He⁺ beside a point charge of −1 at a separation of 1: a two-sided bound from Temple's inequality, and the terms that raise the lower bound

An electron moves around two fixed point charges on the z axis: A, of charge 2, at z = −0.5, and B, of charge −1, at z = 0.5. Its distances are a from A and b from B. E is the ground-state energy. In atomic units, without the constant Coulomb energy between A and B,
  H = −∇²/2 + V, with V = 1/b − 2/a.
The task is to bound E from both sides, without a basis set. Proved bounds are rounded outwards at each step, starting from unrounded values. The window and the final percentages come from the printed energies, and a number after “at most” is rounded up.

Use the prolate spheroidal coordinates λ = a + b and μ = a − b, and let p = λ² − μ², so that λ ≥ 1, −1 ≤ μ ≤ 1 and V = 6μ/p − 2λ/p. The lowest state is unique and has no nodes, so it is a function of λ and μ. With Δ = ∇²,
  |∇λ|² = 4(λ² − 1)/p, |∇μ|² = 4(1 − μ²)/p, ∇λ·∇μ = 0, Δλ = 8λ/p, Δμ = −8μ/p.

Let E₁ be the next level among states of this form, or the start of their continuum if there is none. On these states (H − E)(H − E₁) ≥ 0, as no level lies between. For a trial state with mean ⟨H⟩ < E₁ and variance σ² = ⟨H²⟩ − ⟨H⟩², that gives
  ⟨H⟩ − σ²/(E₁ − ⟨H⟩) ≤ E ≤ ⟨H⟩ (Temple's inequality).
E₁ may be replaced by a proved lower bound that is still above ⟨H⟩, but not by a variational estimate, which is too high. So first bound E₁ from below.

Leaving out the nonnegative term 1/b can only lower each level. What is left is K = −∇²/2 − 2/a. This is hydrogen-like, with levels −2/n², and among all states with this angular momentum about the axis there is one with n = 1 below those with n = 2. This proves E₁ ≥ −0.5.

So use E₁ ≥ −0.5. Now take ψ = P exp(−S). For any function g,
  H(g exp(−S)) = (Wg + ∇S·∇g − Δg/2) exp(−S), with W = V + ΔS/2 − |∇S|²/2.
The variance is the mean square of Hψ/ψ − ⟨H⟩, the deviation of the local energy. Each round shows how much of it lies in a few regions, but chooses its term by scanning a fixed list of 17 terms for P and 3 for S, with S limited to three terms in all. A constant in a denominator is tried at two values, and the better is used. Terms are ranked by the lower bound that they give. The best term, one of the next four, the one with the lowest ⟨H⟩ and a few drawn at random are shortlisted and optimized more thoroughly, and the best of them is kept. A large variational calculation, which is no part of the proof, is done first to set the regions and the constants, to measure gains and to judge when to stop.
The tables below are only computed. Those of the shortlists use unrounded values, and leave out near-ties with the best. For each state that is kept, P is optimized again after S is rounded, and ⟨H⟩ and σ² are enclosed by quadrature with rigorous error bounds.

Start with S = 0.84λ + 1.18μ and P = 1. The local energy is
  W = −1.4112(λ² − 1)/p − 2.7848(1 − μ²)/p + 1.36λ/p + 1.28μ/p,
so its mean and variance follow from those of its terms, which are shown rounded:
  term | mean | covariances with the terms so far
  (λ² − 1)/p | 0.79040 | 0.047468
  (1 − μ²)/p | 0.20960 | −0.047468, 0.047468
  λ/p | 0.66393 | −0.05318, 0.05318, 0.24991
  μ/p | −0.24733 | 0.02145, −0.02145, −0.20895, 0.21335
Then ⟨H⟩ ≈ −1.11274 and σ² ≤ 0.0507. Temple's correction is at most 0.0507/0.612 ≤ 0.0829, which proves −1.1957 ≤ E ≤ −1.1127.

Round 1. Of five regions, which may overlap, those with the most variance are:
  region | probability | share of σ² | mean deviation there
  a < 0.25 | 7% | 15% | −0.09
  b < 0.5 | 2% | 52% | 0.8
  μ > 0 | 10% | 59% | 0.23
With S = αλ + βμ, some shortlisted terms for P have these values of ∇S·∇g − Δg/2:
  g = λμ²: (4λ(2μ² − 1) + 8βλ(μ − μ³) + 4αμ²(λ² − 1))/p
  g = μ/λ: (4μ/λ³ + 4αμ/λ² + 4β/λ + 4μ/λ − 4αμ − 4βμ²/λ)/p
  g = μ²: (−4 + 8βμ + 12μ² − 8βμ³)/p
  g = μ²/λ: (−4/λ + 4μ²/λ³ + 4αμ²/λ² + 8βμ/λ + 12μ²/λ − 4αμ² − 8βμ³/λ)/p
With all the parameters optimized again for each shortlisted term:
  term | its coefficient | ⟨H⟩ | σ² | lower bound
  λμ² in P | −0.065 | −1.11346 | 0.0214 | −1.1483
  μ/λ in P | −0.13 | −1.10937 | 0.0463 | −1.1854
  μ² in P | −0.097 | −1.11476 | 0.0118 | −1.1339
  μ²/λ in P | −0.067 | −1.11203 | 0.0294 | −1.1600
  μ² in S | 0.11 | −1.11477 | 0.0107 | −1.1322
Keep μ² in S. Rounded, S = 0.88λ + 1.3μ + 0.106μ² and P = 1.
Then ⟨H⟩ ≈ −1.11470 and σ² ≤ 0.0108. Temple's correction is at most 0.0108/0.614 ≤ 0.0176, which proves −1.1323 ≤ E ≤ −1.1146.

Round 2. Of five regions, which may overlap, those with the most variance are:
  region | probability | share of σ² | mean deviation there
  b < 0.5 | 1% | 35% | 0.06
  λ > 3.74 | 6% | 15% | −0.15
  μ > 0 | 9% | 41% | −0.03
With S = αλ + βμ + γμ², some shortlisted terms for P have these values of ∇S·∇g − Δg/2:
  g = λμ²: (4λ(2μ² − 1) + 8βλ(μ − μ³) + 16γλ(μ² − μ⁴) + 4αμ²(λ² − 1))/p
  g = 1/λ: (4/λ³ + 4α/λ² − 4α)/p
  g = 1/(1 + λ): (4α(1 − λ²)/(1 + λ)² + 4λ/(1 + λ)² + 4(1 − λ²)/(1 + λ)³)/p
  g = μ³: (12(2μ³ − μ) + 12β(μ² − μ⁴) + 24γ(μ³ − μ⁵))/p
With all the parameters optimized again for each shortlisted term:
  term | its coefficient | ⟨H⟩ | σ² | lower bound
  λμ² in P | −0.0092 | −1.11493 | 0.0104 | −1.1319
  1/λ in P | 0.086 | −1.11692 | 0.00570 | −1.1262
  1/(1 + λ) in P | 0.55 | −1.11712 | 0.00519 | −1.1255
  μ³ in P | −0.047 | −1.11494 | 0.00547 | −1.1238
Keep μ³ in P, although 1/(1 + λ) in P gives a lower ⟨H⟩. Rounded, S = 0.88λ + 1.3μ + 0.16μ² and P = 1 − 0.045μ³.
Then ⟨H⟩ ≈ −1.114968 and σ² ≤ 0.00549. Temple's correction is at most 0.00549/0.614 ≤ 0.00895, which proves −1.12392 ≤ E ≤ −1.11496.

Round 3. Of five regions, which may overlap, those with the most variance are:
  region | probability | share of σ² | mean deviation there
  a < 0.25 | 7% | 16% | within ±0.005
  λ > 3.74 | 6% | 29% | −0.15
  μ > 0 | 9% | 13% | −0.034
With S = αλ + βμ + γμ², some shortlisted terms for P have these values of ∇S·∇g − Δg/2:
  g = λ²: (4 − 8αλ − 12λ² + 8αλ³)/p
  g = λ³: (12λ − 12αλ² − 24λ³ + 12αλ⁴)/p
  g = μ⁶: (12(7μ⁶ − 5μ⁴) + 24β(μ⁵ − μ⁷) + 48γ(μ⁶ − μ⁸))/p
With all the parameters optimized again for each shortlisted term:
  term | its coefficient | ⟨H⟩ | σ² | lower bound
  λ² in P | 0.027 | −1.117349 | 6.61×10⁻⁴ | −1.11842
  1/(1 + λ) in P | 0.51 | −1.117347 | 6.38×10⁻⁴ | −1.11838
  λμ² in P | −0.0057 | −1.115012 | 0.00538 | −1.12376
  λ³ in P | 0.0029 | −1.116777 | 0.00209 | −1.12017
  μ⁶ in P | −0.0050 | −1.114904 | 0.00530 | −1.12352
Keep 1/(1 + λ) in P, although λ² in P gives a lower ⟨H⟩. Rounded, S = 0.805λ + 1.295μ + 0.16μ² and P = 1 − 0.056μ³ + 0.5/(1 + λ).
Then ⟨H⟩ ≈ −1.117350 and σ² ≤ 6.46×10⁻⁴. Temple's correction is at most 6.46×10⁻⁴/0.617 ≤ 0.00105, which proves −1.11840 ≤ E ≤ −1.11734.

Round 4. Of five regions, which may overlap, those with the most variance are:
  region | probability | share of σ² | mean deviation there
  a < 0.25 | 7% | 10% | −0.017
  b < 0.5 | 1% | 54% | −0.06
  μ > 0 | 9% | 61% | −0.022
With S = αλ + βμ + γμ², some shortlisted terms for P have these values of ∇S·∇g − Δg/2:
  g = μ⁴: (8(5μ⁴ − 3μ²) + 16β(μ³ − μ⁵) + 32γ(μ⁴ − μ⁶))/p
  g = μ²/λ: (−4/λ + 4μ²/λ³ + 4αμ²/λ² + 8βμ/λ + 12μ²/λ + 16γμ²/λ − 4αμ² − 8βμ³/λ − 16γμ⁴/λ)/p
  g = λμ⁴: (12λ(3μ⁴ − 2μ²) + 16βλ(μ³ − μ⁵) + 32γλ(μ⁴ − μ⁶) + 4αμ⁴(λ² − 1))/p
With all the parameters optimized again for each shortlisted term:
  term | its coefficient | ⟨H⟩ | σ² | lower bound
  μ⁴ in P | −0.021 | −1.1173615 | 1.77×10⁻⁴ | −1.117649
  μ²/λ in P | no gain (meaning under about 1% of what is left to gain)
  λμ⁴ in P | −0.0096 | −1.1173380 | 3.78×10⁻⁴ | −1.117951
  λ² in P | 0.0078 | −1.1173945 | 5.35×10⁻⁴ | −1.118262
Keep μ⁴ in P, although λ² in P gives a lower ⟨H⟩. Rounded, S = 0.805λ + 1.285μ + 0.15μ² and P = 1 − 0.075μ³ + 0.52/(1 + λ) − 0.0208μ⁴.
Then ⟨H⟩ ≈ −1.1173584 and σ² ≤ 1.82×10⁻⁴. Temple's correction is at most 1.82×10⁻⁴/0.617 ≤ 2.95×10⁻⁴, which proves −1.117654 ≤ E ≤ −1.117358.

Round 5. Of five regions, which may overlap, those with the most variance are:
  region | probability | share of σ² | mean deviation there
  b < 0.5 | 1% | 25% | −0.010
  λ > 3.74 | 8% | 30% | −0.023
  μ > 0 | 9% | 32% | −0.001
With S = αλ + βμ + γμ², some shortlisted terms for P have these values of ∇S·∇g − Δg/2:
  g = μ²: (−4 + 8βμ + 12μ² + 16γμ² − 8βμ³ − 16γμ⁴)/p
  g = μ/λ: (4μ/λ³ + 4αμ/λ² + 4β/λ + 4μ/λ + 8γμ/λ − 4αμ − 4βμ²/λ − 8γμ³/λ)/p
  g = μ: (4β + 4μ + 8γμ − 4βμ² − 8γμ³)/p
With all the parameters optimized again for each shortlisted term:
  term | its coefficient | ⟨H⟩ | σ² | lower bound
  1/λ in P | −0.038 | −1.1173936 | 1.31×10⁻⁴ | −1.117606
  μ² in P | −0.079 | −1.1173597 | 1.33×10⁻⁴ | −1.117575
  μ/λ in P | −0.0053 | −1.1173595 | 1.72×10⁻⁴ | −1.117638
  λ² in P | 0.0073 | −1.1174107 | 8.14×10⁻⁵ | −1.117542
  μ in P | 0.030 | −1.1173647 | 1.72×10⁻⁴ | −1.117643
Keep λ² in P. Rounded, S = 0.85λ + 1.285μ + 0.15μ² and P = 1 − 0.07μ³ + 0.31/(1 + λ) − 0.019μ⁴ + 0.0079λ².
Then ⟨H⟩ ≈ −1.1174085 and σ² ≤ 8.51×10⁻⁵. Temple's correction is at most 8.51×10⁻⁵/0.617 ≤ 1.38×10⁻⁴, which proves −1.117547 ≤ E ≤ −1.117408.

Round 6. Of five regions, which may overlap, those with the most variance are:
  region | probability | share of σ² | mean deviation there
  a < 0.25 | 7% | 15% | 0.001
  b < 0.5 | 1% | 45% | −0.016
  μ > 0 | 9% | 54% | −0.001
With S = αλ + βμ + γμ², some shortlisted terms for P have these values of ∇S·∇g − Δg/2:
  g = μ⁵: (20(3μ⁵ − 2μ³) + 20β(μ⁴ − μ⁶) + 40γ(μ⁵ − μ⁷))/p
  g = λ: (4α(λ² − 1) − 4λ)/p
With all the parameters optimized again for each shortlisted term:
  term | its coefficient | ⟨H⟩ | σ² | lower bound
  μ⁵ in P | −0.0097 | −1.11741410 | 1.13×10⁻⁵ | −1.1174325
  μ² in P | −0.14 | −1.11740939 | 2.65×10⁻⁵ | −1.1174522
  λ in P | 0.039 | −1.11741411 | 6.77×10⁻⁵ | −1.117524
Keep μ⁵ in P, although λ in P gives a lower ⟨H⟩. Rounded, S = 0.844λ + 1.285μ + 0.143μ² and P = 1 − 0.0618μ³ + 0.337/(1 + λ) − 0.0283μ⁴ + 0.0068λ² − 0.0097μ⁵.
Then ⟨H⟩ ≈ −1.11741430 and σ² ≤ 1.14×10⁻⁵. Temple's correction is at most 1.14×10⁻⁵/0.617 ≤ 1.85×10⁻⁵, which proves −1.1174328 ≤ E ≤ −1.1174142.

Round 7. Of five regions, which may overlap, those with the most variance are:
  region | probability | share of σ² | mean deviation there
  b < 0.5 | 1% | 20% | −0.001
  λ > 3.74 | 8% | 25% | 0.0031
  μ > 0 | 9% | 27% | −0.0006
With all the parameters optimized again for each shortlisted term:
  term | its coefficient | ⟨H⟩ | σ² | lower bound
  λ in P | 0.029 | −1.11741650 | 5.23×10⁻⁶ | −1.1174250
  μ⁶ in P | −0.0028 | −1.11741423 | 8.77×10⁻⁶ | −1.1174284
  λ³ in P | −0.00041 | −1.11741623 | 6.06×10⁻⁶ | −1.1174261
Keep λ in P. Rounded, S = 0.88λ + 1.284μ + 0.1426μ² and P = 1 − 0.063μ³ + 0.299/(1 + λ) − 0.0286μ⁴ + 0.0095λ² − 0.0095μ⁵ + 0.0281λ.
Then ⟨H⟩ ≈ −1.117416526 and σ² ≤ 5.31×10⁻⁶. Temple's correction is at most 5.31×10⁻⁶/0.617 ≤ 8.61×10⁻⁶, which proves −1.11742514 ≤ E ≤ −1.11741652.

Round 8. Of five regions, which may overlap, those with the most variance are:
  region | probability | share of σ² | mean deviation there
  b < 0.5 | 1% | 32% | 0.002
  λ > 3.74 | 8% | 15% | 0.0004
  μ > 0 | 9% | 41% | 0.0016
With S = αλ + βμ + γμ², some shortlisted terms for P have these values of ∇S·∇g − Δg/2:
  g = λ²μ²: (4(μ² − λ²) + 8α(λ³μ² − λμ²) + 8β(λ²μ − λ²μ³) + 16γ(λ²μ² − λ²μ⁴))/p
With all the parameters optimized again for each shortlisted term:
  term | its coefficient | ⟨H⟩ | σ² | lower bound
  λ²μ² in P | 0.00038 | −1.11741675 | 4.35×10⁻⁶ | −1.1174238
  λ³ in P | −0.00017 | −1.11741651 | 5.00×10⁻⁶ | −1.1174246
  λμ² in P | 0.00060 | −1.11741656 | 5.03×10⁻⁶ | −1.1174247
  μ in P | 0.028 | −1.11741697 | 4.52×10⁻⁶ | −1.1174243
  μ² in P | −0.054 | −1.11741690 | 2.68×10⁻⁶ | −1.1174212
  μ⁶ in P | −0.0028 | −1.11741656 | 2.72×10⁻⁶ | −1.1174210
Keep μ⁶ in P, although μ in P gives a lower ⟨H⟩. Rounded, S = 0.88λ + 1.2847μ + 0.1432μ² and P = 1 − 0.0601μ³ + 0.3/(1 + λ) − 0.0253μ⁴ + 0.0095λ² − 0.012μ⁵ + 0.0283λ − 0.00285μ⁶.
Then ⟨H⟩ ≈ −1.117416600 and σ² ≤ 2.73×10⁻⁶. Temple's correction is at most 2.73×10⁻⁶/0.617 ≤ 4.43×10⁻⁶, which proves −1.11742104 ≤ E ≤ −1.11741660.
Only eight rounds were planned, so stop here.

The window is 4.4×10⁻⁶ wide, at most 4.0×10⁻⁶ of the binding energy below the continuum at 0. The large variational calculation gives E ≈ −1.11741741 and E₁ ≤ −0.18 (computed). So 82% of the window lies below E, and a better bound on E₁ could cut Temple's correction by at most 35%.